Which importance score picks the best cubic operators

Example 1: the azide ion, in 6-31G

The azide ion (N₃⁻, SMILES [N-]=[N+]=[N-], with its heavy atoms numbered from the left). Its nuclei are fixed at these points, in Å:
N1 0 0 1.159
N2 0 0 0
N3 0 0 −1.159
We keep 16 electrons in 24 localized RHF/6-31G orbitals, and freeze 6 core electrons. Filled in Hartree–Fock: 1 = sp(N1), 2 = σ(N1–N2), 3 = πx(N1–N2), 4 = πy(N1–N2), 5 = σ(N2–N3), 6 = πx(N2–N3), 7 = πy(N2–N3), 8 = sp(N3). Empty: 9 = σ*(N1–N2), 10 = πx*(N1–N2–N3), 11 = πy*(N1–N2–N3), 12 = σ*(N2–N3). Outer (empty, and beyond the valence shells): 13–16 = s, px, py, pz on N1; 17–20 = s, px, py, pz on N2; 21–24 = s, px, py, pz on N3.

H is the Hamiltonian in these orbitals, defined by its integrals rounded to doubles, and E₀ is its lowest singlet energy, in this finite basis and not the continuum. Energies are in millihartree, measured from the Hartree–Fock energy, rounded to −163.15561 hartree. Hartree–Fock means the solution that our iterations reach, which need not be the lowest. Bounds are proved, rounding errors included, and other numbers are only computed. The bounds are rounded outwards, and the windows between them come from the printed numbers. A solve can stop short of its optimum, usually by under 0.1 millihartree, so two solves of the same program can differ slightly.

A lower bound L comes from a semidefinite program that writes H − L as a sum of squares, plus terms that vanish at this electron number and spin. The P, Q and G conditions supply the squares O†O in which O is a sum of terms a_p a_q (P), of terms a†_p a†_q (Q), or of terms a†_p a_q and a constant (G). The T2′ condition supplies (C + u)†(C + u) + (C + v)(C + v)†, whose three-body parts cancel. Here C is a sum of cubic terms a†_p a_q a_r, and u and v are sums of single annihilators. We use the doublet part of T2′, in which C has spin ½ and is a sum of terms E_pq a_r, where E_pq = a†_p↑ a_q↑ + a†_p↓ a_q↓. The dual program minimizes the energy over one- and two-electron density matrices that give the vanishing terms a zero mean and no allowed square a negative one. No real state need have these relaxed density matrices. A square's mean is a quadratic form in its coefficients, so each condition says that this form's matrix has no negative eigenvalue. To write it, we normal-order the terms with respect to Hartree–Fock, and count distinct products of spin-orbital operators as orthonormal.

An upper bound comes from a trial state, for which we try two or more choices of orbitals and starting point, suggested by a rough solve with T2′, and keep the most promising. Apart from the bound, we compute the state's second-order perturbation correction, from a random sample of its terms if there are too many to sum.

A selected-CI trial state of about 500,000 determinants in natural orbitals gives E₀ ≤ −369.7, and second-order perturbation theory would lower its energy by 4.2. P, Q and G give E₀ ≥ −472.6, so the window between the bounds is 102.9 wide.

The whole T2′ matrix has rows for 24³ = 13824 index triples pqr. It gives E₀ ≥ −377.4, a window of 7.7. We now start from no triples, and add them in batches. In each round every score below proposes the remaining triples that it ranks highest, we solve with each proposal, and we keep the one that gains most. The batches' sizes are drawn at random, first as 2% to 4% of all triples and then as 45% to 90% of those that we have, and rounded to one figure. We stop once we have 97% of the whole matrix's gain, or when the next batch, before rounding, would take us past 70% of its triples. The triples pqr and prq go together, with the larger of their scores. We work out the scores with energies in hartree, and add 10⁻⁷ d_p d_q d_r to break ties. Here d_p is how far the trial state's occupation of p lies from Hartree–Fock's.
- median change: the median of d_p, d_q and d_r.
- occupied indices: how many of p, q and r are occupied in Hartree–Fock.
- occupied annihilators: how many of q and r are occupied in Hartree–Fock.
- integrals: the sum of (pq|sr)² over s ≠ r.
- amplitudes: the sum over s of the squared first-order amplitude (pq|sr)/(|f_p − f_q| + |f_s − f_r|), with f the diagonal of the spin-averaged Fock matrix, when q and r are occupied and p and s empty or the reverse.
- weighted eigenvectors: the triple's diagonal element in the whole T2′ matrix at the present relaxed density matrices, times its squared coefficient in the ten lowest eigenvectors, each weighted by the size of its eigenvalue, and averaged over pqr and prq.
- random: a random number.

In order of the orbitals, d = 0.023, 0.022, 0.067, 0.067, 0.022, 0.067, 0.067, 0.023, 0.024, 0.111, 0.111, 0.024, 0.009, 0.009, 0.009, 0.007, 0.004, 0.007, 0.007, 0.002, 0.009, 0.009, 0.009, 0.007.

Before trying a change, we find the lowest and the fifth-lowest eigenvalue of the enlarged T2′ matrix at the present relaxed density matrices, in thousandths. A negative eigenvalue is a violation, and any above −0.05 is shown as 0. For each proposal we also give its two highest triples, and its commonest patterns. A pattern such as e†ff says that p is an empty valence orbital and q and r are filled, and o is outer.

Round 1, with a batch of at most 500 triples.
score | highest triples | patterns | lowest eigenvalue | fifth
median change | (10,10,10) (10,11,10) | e†eo 19%, e†fe 16%, f†fe 13% | −9.8 | −3.9
occupied indices | (6,6,6) (6,7,6) | f†ff 100% | −1.9 | −0.9
occupied annihilators | (10,6,6) (11,6,6) | f†ff 51%, e†ff 32%, o†ff 17% | −8.0 | −0.5
integrals | (8,10,8) (1,10,1) | f†ff 14%, f†fe 14%, f†fo 14% | −13.1 | −7.0
amplitudes | (10,6,6) (10,3,3) | f†eo 28%, o†ff 25%, e†ff 21% | −10.6 | −5.5
weighted eigenvectors | (6,10,10) (7,11,11) | e†ff 25%, f†ee 16%, f†ff 15% | −22.8 | −15.6
random | (1,16,11) (7,24,19) | o†fo 16%, o†oo 12%, o†eo 11% | 0 | 0
Gains (here and below, from the unrounded bounds), largest first: weighted eigenvectors 9.1, amplitudes 6.6, integrals 5.2, occupied annihilators 1.1, median change 0.24, occupied indices 0.05, random 0.00.
The best proposal makes 500 triples and gives E₀ ≥ −463.4, a window of 93.7.

Round 2, with a batch of at most 300 triples.
score | highest triples | patterns | lowest eigenvalue | fifth
median change | (10,11,10) (9,10,10) | e†eo 32%, o†ee 16%, f†fe 15% | −4.1 | −3.1
occupied indices | (7,6,6) (6,7,7) | f†ff 100% | −5.2 | −2.6
occupied annihilators | (11,6,6) (10,7,7) | f†ff 61%, e†ff 24%, o†ff 15% | −5.2 | −2.3
integrals | (8,10,8) (1,10,1) | f†fo 20%, f†fe 15%, e†fe 15% | −5.8 | −4.7
amplitudes | (23,7,7) (15,4,4) | o†ff 43%, f†eo 37%, f†oo 15% | −4.1 | −3.8
weighted eigenvectors | (17,2,2) (17,5,5) | f†eo 39%, o†ff 15%, f†ff 13% | −15.0 | −6.5
random | (21,5,1) (6,14,5) | o†fo 16%, f†fo 15%, o†oo 15% | −2.0 | −1.1
Gains, largest first: weighted eigenvectors 18.0, amplitudes 9.6, integrals 9.3, occupied indices 3.7, occupied annihilators 3.1, median change 2.4, random 1.5.
The best proposal makes 800 triples and gives E₀ ≥ −445.4, a window of 75.7.

Round 3, with a batch of at most 500 triples.
score | highest triples | patterns | lowest eigenvalue | fifth
median change | (10,11,10) (9,10,10) | e†eo 18%, f†fe 14%, e†fe 10% | −5.0 | −2.9
occupied indices | (7,6,6) (6,7,7) | f†ff 80%, f†fe 15% | −5.5 | −3.9
occupied annihilators | (11,6,6) (10,7,7) | f†ff 63%, e†ff 18%, o†ff 18% | −3.5 | −2.1
integrals | (8,10,8) (1,10,1) | o†fo 16%, f†fo 16%, o†eo 14% | −6.4 | −4.9
amplitudes | (23,7,6) (15,4,3) | o†ff 40%, f†oo 26%, f†eo 25% | −5.5 | −3.4
weighted eigenvectors | (6,14,11) (8,8,2) | f†eo 20%, f†fe 16%, o†ff 14% | −9.7 | −7.2
random | (24,5,2) (21,20,17) | o†fo 18%, o†oo 14%, f†fo 12% | −2.1 | −1.5
Gains, largest first: weighted eigenvectors 19.2, amplitudes 13.0, integrals 12.4, occupied indices 5.8, median change 4.9, occupied annihilators 4.4, random 3.3.
The best proposal makes 1299 triples and gives E₀ ≥ −426.2, a window of 56.5.

Round 4, with a batch of at most 800 triples.
score | highest triples | patterns | lowest eigenvalue | fifth
median change | (22,10,10) (10,23,10) | e†fo 14%, o†fe 12%, f†fo 12% | −2.4 | −1.7
occupied indices | (7,6,6) (6,7,7) | f†ff 45%, f†fe 23%, f†fo 19% | −2.5 | −1.5
occupied annihilators | (7,6,6) (6,7,7) | f†ff 45%, o†ff 44%, e†ff 12% | −2.8 | −1.9
integrals | (9,10,9) (12,12,10) | o†fo 22%, f†fo 19%, o†oo 12% | −3.9 | −3.4
amplitudes | (24,8,8) (16,1,1) | o†ff 39%, f†oo 33%, f†eo 22% | −3.2 | −2.5
weighted eigenvectors | (3,10,5) (7,11,2) | f†oo 17%, f†eo 15%, o†ff 14% | −5.3 | −4.4
random | (13,12,7) (23,17,2) | o†fo 18%, f†fo 15%, o†oo 13% | −1.6 | −1.2
Gains, largest first: integrals 15.6, amplitudes 15.4, weighted eigenvectors 15.4, occupied annihilators 8.0, median change 4.8, random 4.4, occupied indices 4.0.
The best proposal makes 2099 triples and gives E₀ ≥ −410.7, a window of 41.0.

Round 5, with a batch of at most 1000 triples.
score | highest triples | patterns | lowest eigenvalue | fifth
median change | (23,10,10) (15,10,10) | f†fo 16%, e†fo 13%, o†fe 13% | −2.0 | −1.4
occupied indices | (7,6,6) (6,7,7) | f†ff 33%, f†fe 28%, f†fo 22% | −1.7 | −1.5
occupied annihilators | (7,6,6) (6,7,7) | o†ff 58%, f†ff 33% | −2.4 | −1.7
integrals | (20,20,10) (11,20,11) | f†fo 17%, e†fo 14%, o†fo 14% | −2.6 | −1.8
amplitudes | (18,6,6) (18,3,3) | f†oo 39%, o†ff 36%, f†eo 21% | −2.4 | −2.1
weighted eigenvectors | (14,11,11) (22,11,11) | f†oo 23%, f†eo 13%, o†ff 12% | −3.8 | −3.1
random | (12,24,19) (1,20,7) | o†fo 18%, f†fo 14%, o†oo 14% | −1.4 | −0.8
Gains, largest first: amplitudes 15.5, weighted eigenvectors 13.7, occupied annihilators 11.6, integrals 10.7, median change 5.2, occupied indices 5.1, random 4.0.
The best proposal makes 3098 triples and gives E₀ ≥ −395.2, a window of 25.5.

Round 6, with a batch of at most 2000 triples.
score | highest triples | patterns | lowest eigenvalue | fifth
median change | (23,10,10) (15,10,10) | f†fo 16%, e†fo 14%, o†fe 14% | −2.8 | −2.1
occupied indices | (7,6,6) (6,7,7) | f†fo 54%, f†ff 17%, f†fe 16% | −2.4 | −2.0
occupied annihilators | (7,6,6) (6,7,7) | e†fo 17%, f†ff 16%, o†fe 16% | −2.9 | −2.5
integrals | (20,20,10) (11,20,11) | f†fo 16%, o†oo 16%, o†fo 13% | −3.4 | −2.6
amplitudes | (3,16,9) (6,24,12) | f†oo 21%, f†fe 14%, f†ff 14% | −3.0 | −2.1
weighted eigenvectors | (14,11,11) (15,10,10) | f†fo 18%, e†fo 12%, o†fe 10% | −4.2 | −3.9
random | (22,17,14) (15,24,17) | o†fo 19%, o†oo 17%, f†fo 13% | −1.7 | −1.1
Gains, largest first: weighted eigenvectors 13.4, integrals 13.0, occupied annihilators 9.4, median change 7.0, amplitudes 7.0, random 4.9, occupied indices 4.3.
The best proposal makes 5098 triples and gives E₀ ≥ −381.7, a window of 12.0.

Round 7, with a batch of at most 4000 triples.
score | highest triples | patterns | lowest eigenvalue | fifth
median change | (10,20,10) (9,11,10) | f†fo 26%, o†fe 12%, e†fo 12% | −1.0 | −0.6
occupied indices | (6,8,7) (7,8,6) | f†fo 26%, o†fo 22%, o†fe 12% | −1.1 | −0.6
occupied annihilators | (11,8,6) (10,8,7) | o†fo 34%, f†fo 25%, o†fe 12% | −1.2 | −0.7
integrals | (20,20,10) (11,20,11) | o†fo 25%, o†oo 22%, f†fo 13% | −1.4 | −1.0
amplitudes | (2,24,17) (5,17,16) | f†fo 21%, f†oo 10%, o†fe 10% | −0.8 | −0.5
weighted eigenvectors | (11,20,11) (10,20,10) | o†fo 28%, o†eo 15%, o†oo 14% | −1.5 | −1.1
random | (24,12,3) (16,15,6) | o†fo 23%, o†oo 18%, f†fo 12% | −0.8 | −0.6
Gains, largest first: weighted eigenvectors 4.0, integrals 3.8, occupied annihilators 2.8, median change 2.7, occupied indices 2.6, random 2.6, amplitudes 2.5.
The best proposal makes 9098 triples and gives E₀ ≥ −377.7, a window of 8.0.

So 66% of the triples gain 94.9 of the possible 95.2, or 100%.

Example 2: the azide ion with its N1–N2 and N2–N3 bonds stretched to 2.95 Å, in cc-pVDZ

The definitions and methods carry over from above, with every symbol now referring to this example.

The azide ion (N₃⁻, SMILES [N-]=[N+]=[N-], with its heavy atoms numbered from the left), with its N1–N2 and N2–N3 bonds stretched from 1.16 to 2.95 Å. Its nuclei are fixed at these points, in Å:
N1 0 0 2.95
N2 0 0 0
N3 0 0 −2.95
We keep 16 electrons in 39 localized RHF/cc-pVDZ orbitals, and freeze 6 core electrons. Filled in Hartree–Fock: 1 = s(N1), 2 = px(N1), 3 = py(N1), 4 = s(N2), 5 = pz(N2), 6 = s(N3), 7 = px(N3), 8 = py(N3). Empty: 9 = pz(N1), 10 = px(N2), 11 = py(N2), 12 = pz(N3). Outer (empty, and beyond the valence shells): 13–21 = s, px, py, pz, dxy, dyz, dz², dxz, dx²−y² on N1; 22–30 = s, px, py, pz, dxy, dyz, dz², dxz, dx²−y² on N2; 31–39 = s, px, py, pz, dxy, dyz, dz², dxz, dx²−y² on N3.

Energies are in millihartree, measured from the Hartree–Fock energy, rounded to −162.44671 hartree.

A selected-CI trial state of about 500,000 determinants in localized orbitals gives E₀ ≤ −875.5, and second-order perturbation theory would lower its energy by 26.7. P, Q and G give E₀ ≥ −1156.7, so the window between the bounds is 281.2 wide.

The whole T2′ matrix has rows for 39³ = 59319 index triples pqr. It gives E₀ ≥ −1011.6, a window of 136.1. We now start from no triples, and add them in batches. Here d_p is how far the trial state's occupation of p lies from Hartree–Fock's, and Γ_ps,qr = Σ_στ ⟨a†_pσ a†_sτ a_rτ a_qσ⟩ is the two-electron density matrix.
- least change: the least of d_p, d_q and d_r.
- relaxed Γ: the sum of Γ_ps,qr² over s in the present relaxed density matrices, for p and s different from q and r.
- trial Γ: the sum of Γ_ps,qr² over s in the trial state, for p and s different from q and r.
- discrepancy: the sum over s of the squared difference between the present relaxed Γ_ps,qr and the trial state's.

In order of the orbitals, d = 0.024, 0.996, 0.989, 0.025, 0.955, 0.022, 0.978, 0.053, 0.988, 0.949, 0.995, 0.940, 0.008, 0.011, 0.011, 0.005, 0.003, 0.003, 0.003, 0.003, 0.003, 0.008, 0.007, 0.008, 0.006, 0.003, 0.003, 0.003, 0.003, 0.003, 0.009, 0.008, 0.019, 0.018, 0.004, 0.004, 0.003, 0.003, 0.004.

Round 1, with a batch of at most 2000 triples.
score | highest triples | patterns | lowest eigenvalue | fifth
least change | (2,2,2) (2,11,2) | f†ff 26%, f†fe 26%, e†ff 13% | −243.5 | −139.8
occupied indices | (2,2,2) (2,3,2) | f†fo 30%, f†ff 26%, f†fe 19% | −136.9 | −81.2
occupied annihilators | (2,2,2) (11,2,2) | o†ff 65%, f†ff 22%, e†ff 13% | −42.8 | −13.8
relaxed Γ | (12,8,5) (9,5,2) | o†fe 13%, o†ff 12%, f†fe 11% | −93.0 | −85.7
trial Γ | (11,3,3) (3,11,11) | o†fe 14%, f†oo 13%, f†eo 13% | −87.9 | −64.5
discrepancy | (6,8,6) (4,8,4) | f†fo 16%, f†fe 15%, f†ff 11% | −250.2 | −139.9
weighted eigenvectors | (9,12,9) (12,12,9) | f†fe 16%, f†ff 11% | −256.3 | −146.3
Gains (here and below, from the unrounded bounds), largest first: relaxed Γ 17.1, discrepancy 16.3, trial Γ 15.7, least change 7.5, weighted eigenvectors 6.6, occupied indices 2.7, occupied annihilators 0.84.
The best proposal makes 2000 triples and gives E₀ ≥ −1139.6, a window of 264.1.

Round 2, with a batch of at most 1000 triples.
score | highest triples | patterns | lowest eigenvalue | fifth
least change | (2,2,2) (2,11,2) | f†ff 40%, f†fe 29%, e†fe 11% | −115.5 | −50.3
occupied indices | (2,2,2) (2,3,2) | f†ff 40%, f†fo 25%, f†fe 18% | −69.4 | −33.3
occupied annihilators | (2,2,2) (2,3,2) | o†ff 57%, f†ff 33% | −31.1 | −23.3
relaxed Γ | (7,2,2) (2,10,7) | o†fe 19%, f†oo 15%, o†ff 12% | −9.9 | −5.9
trial Γ | (7,2,2) (2,10,7) | f†eo 15%, f†oo 14%, f†fo 12% | −6.2 | −4.2
discrepancy | (6,8,6) (4,8,4) | f†fo 30%, f†ff 15% | −118.7 | −55.0
weighted eigenvectors | (5,12,5) (5,9,5) | f†fo 20%, f†ff 12%, e†eo 12% | −120.5 | −57.7
Gains, largest first: weighted eigenvectors 33.2, discrepancy 32.2, least change 31.8, relaxed Γ 22.9, occupied indices 17.6, occupied annihilators 15.5, trial Γ 10.8.
The best proposal makes 3000 triples and gives E₀ ≥ −1106.4, a window of 230.9.

Round 3, with a batch of at most 2000 triples.
score | highest triples | patterns | lowest eigenvalue | fifth
least change | (2,11,9) (9,11,2) | f†fo 17%, f†ff 14%, f†fe 10% | −14.4 | −6.9
occupied indices | (2,5,3) (3,5,2) | f†fo 49%, o†ff 24%, f†ff 14% | −18.0 | −6.6
occupied annihilators | (9,3,2) (9,7,3) | o†ff 73%, f†ff 14% | −13.3 | −6.4
relaxed Γ | (33,11,10) (32,11,10) | f†oo 21%, o†fe 19%, o†ff 17% | −17.3 | −6.0
trial Γ | (8,35,35) (8,39,39) | f†fo 15%, f†oo 13%, o†fo 11% | −11.2 | −4.2
discrepancy | (4,8,4) (1,8,1) | f†fo 20%, o†ff 18%, o†fe 16% | −21.6 | −8.0
weighted eigenvectors | (1,3,1) (4,5,5) | f†fo 18%, f†oo 18%, e†fo 10% | −26.2 | −9.5
Gains, largest first: relaxed Γ 48.7, discrepancy 40.4, weighted eigenvectors 34.8, trial Γ 30.2, occupied annihilators 20.4, occupied indices 18.3, least change 14.7.
The best proposal makes 4999 triples and gives E₀ ≥ −1057.7, a window of 182.2.

Round 4, with a batch of at most 3000 triples.
score | highest triples | patterns | lowest eigenvalue | fifth
least change | (2,11,9) (9,11,2) | f†fo 18%, o†fo 13% | −12.7 | −6.6
occupied indices | (2,5,3) (3,5,2) | f†fo 62%, o†ff 23% | −14.4 | −6.5
occupied annihilators | (9,3,2) (9,7,3) | o†ff 37%, f†fo 19%, e†fo 16% | −12.6 | −5.6
relaxed Γ | (22,8,3) (27,8,2) | f†oo 24%, o†ff 16%, f†fo 11% | −9.7 | −5.4
trial Γ | (2,33,10) (34,33,12) | o†fo 20%, f†fo 15%, o†eo 13% | −9.4 | −3.9
discrepancy | (4,8,4) (1,8,1) | f†fo 19%, f†oo 15%, o†ff 15% | −16.4 | −7.8
weighted eigenvectors | (8,35,8) (2,17,2) | f†fo 17%, o†fo 13% | −17.9 | −9.5
Gains, largest first: discrepancy 23.0, weighted eigenvectors 22.6, relaxed Γ 21.5, occupied annihilators 15.3, trial Γ 14.9, occupied indices 10.0, least change 9.2.
The best proposal makes 7999 triples and gives E₀ ≥ −1034.6, a window of 159.1.

Round 5, with a batch of at most 7000 triples.
score | highest triples | patterns | lowest eigenvalue | fifth
least change | (2,11,9) (9,11,2) | o†fo 23%, o†oo 14%, o†eo 12% | −4.0 | −3.4
occupied indices | (2,5,3) (3,5,2) | f†fo 35%, e†fo 16%, f†eo 16% | −3.8 | −2.4
occupied annihilators | (9,3,2) (9,7,3) | o†fo 32%, f†fo 26%, e†fo 18% | −3.3 | −2.4
relaxed Γ | (36,11,2) (38,11,2) | o†fo 21%, o†eo 14%, f†oo 12% | −4.7 | −3.4
trial Γ | (6,37,33) (8,37,33) | o†fo 28%, o†eo 17%, o†oo 15% | −3.6 | −2.7
discrepancy | (36,11,2) (38,11,2) | o†fo 23%, o†eo 13%, f†oo 11% | −5.4 | −3.6
weighted eigenvectors | (1,3,2) (6,8,7) | o†fo 23%, o†eo 19%, o†oo 15% | −6.0 | −4.0
Gains, largest first: weighted eigenvectors 16.7, discrepancy 15.5, trial Γ 13.0, relaxed Γ 12.7, least change 9.9, occupied annihilators 5.7, occupied indices 5.4.
The best proposal makes 14999 triples and gives E₀ ≥ −1017.9, a window of 142.4.

Round 6, with a batch of at most 8000 triples.
score | highest triples | patterns | lowest eigenvalue | fifth
least change | (1,8,7) (10,8,1) | o†fo 25%, o†oo 24%, f†oo 12% | −1.9 | −0.4
occupied indices | (1,8,7) (1,4,3) | o†fo 30%, f†fo 21%, f†oo 15% | −1.3 | −0.3
occupied annihilators | (15,7,7) (15,7,5) | o†fo 58%, f†fo 17%, e†fo 10% | −1.4 | −0.4
relaxed Γ | (18,11,7) (20,11,7) | o†fo 24%, f†oo 18%, o†eo 12% | −2.0 | −0.6
trial Γ | (12,34,15) (2,28,10) | o†fo 31%, o†oo 18%, o†eo 16% | −2.2 | −0.6
discrepancy | (18,10,8) (20,10,8) | o†fo 26%, f†oo 17%, o†eo 11% | −2.0 | −0.8
weighted eigenvectors | (22,24,5) (8,36,8) | o†fo 28%, o†oo 20%, o†eo 15% | −2.3 | −1.0
Gains, largest first: weighted eigenvectors 5.0, discrepancy 4.7, trial Γ 4.2, relaxed Γ 3.9, least change 2.1, occupied annihilators 1.7, occupied indices 1.6.
The best proposal makes 22998 triples and gives E₀ ≥ −1012.9, a window of 137.4.

So 39% of the triples gain 143.8 of the possible 145.1, or 99%.